Temple and Schur bounds for V₅ as an open chain of 5

All 5 sites are V⁴⁺ (s = 1/2). H = Σ J Sᵢ·Sⱼ over 4 bonds (model values, cm⁻¹):
J = 100 on 1–2, 2–3, 4–5
J = 70 on 3–4
Bound E(S), the lowest energy of total spin S, and find the ground state's spin.

Bounds are rounded outwards (lower ones down, upper ones up), and the squared elements w and the terms of Schur's sum are rounded up. Errors and differences come from the printed numbers.

With S(…) summing spins, H is H₀ = 100 S(1,3)·S₂ + 100 S₄·S₅ plus V = 70 S₃·S₄. If S(1,3), S(1,2,3) and S(4,5) have spins a, b and c, H₀ has Kambe's levels ε = −50 a(a+1) + 50 b(b+1) + 50 c(c+1) − 112.5. Also 70 S₃·S₄ ≥ −70×(1/2)×(1/2 + 1) = −52.5.

By Weyl, a sector's nth level is at least its nth ε − 52.5; ρ is this bound for n = 2. Its first Kambe state has ⟨H⟩ = η ≥ E, where each bond of V adds J × projection factors × the dot product of the groups it joins. V's squared elements w to other states follow from 6j symbols, and only nonzero ones are listed. Temple gives E ≥ η − Σw/(ρ − η) if η < ρ. The Schur complement gives E ≥ L if L < ρ and Σ w/(ε − 52.5 − L) ≤ η − L.

S = 1/2, 5 multiplets: (a, b, c) = (1, 1/2, 0) at ε = −175, (0, 1/2, 0) at −75, (1, 1/2, 1) at −75, (0, 1/2, 1) at 25, …
  η = −175 + 0 = −175, and ρ = −127.5.
  To (1, 1/2, 1) at −75: w = 70²×1/12 < 408.4
  To (0, 1/2, 1) at 25: w = 70²×1/16 = 306.25
  To (1, 3/2, 1) at 75: w = 70²×1/24 < 204.2
  Temple: E ≥ −175 − 918.85/47.5 ≥ −194.35.
  Schur: L = −185.03 works, as 408.4/57.53 + 306.25/157.53 + 204.2/207.53 ≤ 7.099 + 1.945 + 0.984 = 10.028 ≤ 10.03.

S = 3/2, 4 multiplets: (a, b, c) = (1, 1/2, 1) at ε = −75, (1, 3/2, 0) at −25, (0, 1/2, 1) at 25, (1, 3/2, 1) at 75.
  η = −75 + 70×(2/3)×(1/2)×(1/2) = −190/3, between −63.334 and −63.333, and ρ = −77.5.
  To (1, 3/2, 0) at −25: w = 70²×1/48 < 102.1
  To (0, 1/2, 1) at 25: w = 70²×1/48 < 102.1
  To (1, 3/2, 1) at 75: w = 70²×5/144 < 170.2
  Temple fails, as η ≥ ρ.
  Schur: L = −83.58 works, as 102.1/6.08 + 102.1/56.08 + 170.2/106.08 ≤ 16.793 + 1.821 + 1.605 = 20.219 ≤ 20.246.

Diagonalization certifies −183.176 ≤ E(1/2) ≤ −183.175. Errors from that upper end, relative to η − E ≈ −175 + 183.175 = 8.175, with Schur and Ritz keeping the lowest Kambe states exactly:
  Weyl: ≥ −227.5 (542%)
  Temple: ≥ −194.35 (137%)
  1 state: ≥ −185.03 (23%), ≤ −175 (100%)
  3 states: ≥ −183.86 (8.4%), ≤ −180.17 (37%)
  4 states: ≥ −183.253 (0.95%), ≤ −182.52 (8.0%)
With the true second level, about −107.69, in place of ρ, Temple's formula would give −175 − 918.85/67.31 ≈ −188.65, an error of 67%.

For other spins Weyl gives E(5/2) ≥ 22.5 from (1, 3/2, 1). So S = 1/2 is lowest, by between −83.58 + 183.175 = 99.595 and −63.333 + 183.176 = 119.843 cm⁻¹.